Which of these steps are valid? Checking proposed lower bounds for the ²P° energy of Ar¹⁵⁺

In Ar¹⁵⁺, N = 3 electrons move around a fixed nucleus of charge Z = 18. In atomic units their nonrelativistic Hamiltonian is H = Σ h_i + Σ 1/r_ij, with h = −½∇² − Z/r and the second sum over the 3 pairs. We bound E, the lowest energy with total spin S = 1/2, orbital angular momentum L = 1 and odd parity, in the continuum and not just in a basis set. H conserves those and the z components of S and L, so we fix them all. States and levels of H always mean those of this sector. Working is shown rounded, but the final bounds have been verified in interval arithmetic from the exact integrals. Bounds on E are rounded outwards, and other bounds may be too. Some working uses unrounded values, so its last digits may not match, and a number printed as zero may only be small.

Shells and pairs
The levels of h are −Z²/2n², which is −162 for the K shell (1s) and −40.5 for the L shell (2s and 2p). Call everything orthogonal to them external, or X. There h ≥ −Z²/18 = −18.00. The lowest occupation of the shells is K²L, with a one-electron energy of −(9/8)Z² = −364.5. Its only ²P° term comes from the configuration 1s² 2p. Call it Φ. Here are the hydrogenic pair states, with the mean number of pairs that Φ has in each.
pair | number | ⟨r₁₂⟩ | ⟨1/r₁₂⟩
1s² ¹S | 1 | 0.1215 | 11.25
1s2p ¹P° | 1/2 | 0.2838 | 4.678
1s2p ³P° | 3/2 | 0.2990 | 4.063

The upper bound
Summed over the pairs, the repulsion is 11.25 + (1/2)·4.678 + (3/2)·4.063 = 19.68, so the hydrogenic state has the energy −344.82. With Z − q in place of Z in its orbitals, it has −(9/8)(Z² − q²) + 1.094(Z − q). That is least at q = 0.486, and gives E ≤ −345.08. Hydrogenic orbitals with the separate charges 17.7 for 1s and 16.3 for 2p give E ≤ −345.26.

A valid lower bound to start from
Bazley's inequality says that 1/r₁₂ ≥ Π(Π r₁₂ Π)⁻¹Π for any projector Π on pair states. For each pair we may choose Π according to where the other electrons are, since that commutes with everything that acts on the pair. Take Π to project on the KK or KL pair states, whichever makes the number of K electrons 2, and Π = 0 if neither does. The resulting Hamiltonian conserves the occupation of the shells. With two K electrons, each pair within the K and L shells keeps a repulsion of 1/⟨r₁₂⟩. All other pairs keep nothing.

Φ keeps a repulsion of 8.229 + (1/2)·3.524 + (3/2)·3.345 = 15.01, which gives an energy of −349.49. Each other occupation that occurs in the sector has a floor under its energy.
occupation | one-electron energy ≥ | lowest term | repulsion kept | floor
K²X | −342.00 | 1s² ¹S | 8.23 | −333.77
KL² | −243.00 | – | 0 | −243.00
Of the remaining occupations that symmetry doesn't rule out, KLX has the lowest floor, −220.50.
So −349.50 ≤ E ≤ −345.26. Here, as exercises, are some proposals for other steps that a proof might take. We set them knowing the answers, and any of them may be wrong on purpose. An operator inequality has to hold in every state, so one test function can refute it, but only an argument can confirm it.

Proposal 1
Raise the floor under external p electrons. Count the p orbitals χ with radial part r² exp(−7.2r) along with the K and L shells. Then every p orbital orthogonal to all of these has ⟨h⟩ ≥ −10.4.
Check: Made orthogonal to 2p, χ has the weight 0.880 in 3p, at −18.0, and 0.053 in 4p, at −10.1. The combination of those two that is orthogonal to χ has ⟨h⟩ = −(0.053·18.0 + 0.880·10.1)/0.933 = −10.6. So the step is false. In the other direction, an orbital orthogonal to χ has a weight of at most 1 − 0.880 in 3p, and the rest is at −10.1 or above. So ⟨h⟩ ≥ −11.1 is valid.

Proposal 2
For ψ = 1s² ¹S, start from Bazley's inequality for a higher power, 1/r₁₂² ≥ |ψ⟩⟨ψ|/⟨r₁₂²⟩, and take the square root of both sides.
Check: The two sides don't commute, but powers between 0 and 1 preserve inequalities between positive operators all the same (Löwner and Heinz). So the step is valid. With ⟨r₁₂²⟩ = 0.0185 it keeps 7.35, against 1/⟨r₁₂⟩ = 8.23.

Proposal 3
Sharpen Bazley's inequality for the KL pairs of Φ, by letting a pair that leaves its shells attract with strength κ = 13. Those pairs now lose Δ = 1.65 of their repulsion, and the parts of ψ/r₁₂ that leave their shells have a total squared norm of σ² = 13.9. The Schur complement cuts the loss to 1/(1/Δ + κ/σ²) = 0.651. Since −333.77 − κ is still high enough, E ≥ −348.49.
Check: The inequality for each pair is right. But a state pays κ once for every pair whose removal leaves the same shells as removing one of those pairs from K²L. The lowest floor after paying is that of K²X, which has two such pairs, and falls to −333.77 − 2·13 = −359.77. So the step is unproved, and that floor is all that it gives.

Proposal 4
Suppose that an outer electron feels the screening potential 2/(r + 0.12). Make its levels exactly solvable, with 2/(r + 0.12) ≥ 1.2/r − 0.086/r².
Check: Multiplied by r²(r + 0.12), this says that 0.800r² − 0.0580r + 0.0103 ≥ 0. That needs 0.0580 to be at most 2√(0.800·0.0103) = 0.182. So the step is valid. The last term lowers (l + ½)² by 0.172, to 2.08 for l = 1. So the 2p level is at least −(18 − 1.2)²/2(0.5 + √2.08)², or −37.5.

Proposal 5
Keep part of the repulsion in all the other pair states too. With ψ = 1s2p ¹P°, V = 1/r₁₂ and Q = 1 − |ψ⟩⟨ψ|, use V ≥ 2.08|ψ⟩⟨ψ| + 0.5QVQ.
Check: Bazley's loss Δ = 4.678 − 1/0.2838 = 1.15 is a Schur complement: it is what the coupling QVψ costs when all of QVQ is there to resist it. With only 0.5 of QVQ left, the cost is Δ/0.5 = 2.31, and it is reached by f = [1 + c(r₁₂ − ⟨r₁₂⟩)]ψ with c = 1/(0.5⟨r₁₂⟩) = 7.05. So ψ can keep up to 2.370, and the step is valid.

Proposal 6
Use a mean field. Let σ be 2/3 of the spherically averaged density of Φ, and U its potential. Since Coulomb energies are positive, Σ 1/r_ij ≥ Σ U(r_i) − ½∫σU.
Check: The whole density has the classical energy J = 32.9. So in Φ the right side has the mean (2·2/3 − 4/9)J = 29.2, and the left side 19.7. So the step is false. The positive quantity includes each electron's energy with itself, which is infinite for a point. Onsager's repair spreads each electron over a sphere of radius a, averages U over it, and subtracts N/2a.

Proposal 7
For the pair state ψ = 1s2p ³P°, use 1/r₁₂ ≥ w|ψ⟩⟨ψ| with w = ⟨1/r₁₂⟩⟨r₁₂⟩²/⟨r₁₂²⟩.
Check: Here w = 4.063·0.2990²/0.1053 = 3.45. The sharpest test is the function f = r₁₂ψ, for which the left side is ⟨f|1/r₁₂|f⟩ = ⟨r₁₂⟩ = 0.299 and the right side is w⟨r₁₂⟩² = 0.308. So the step is false. The most that ψ can keep this way is 1/0.2990 = 3.34.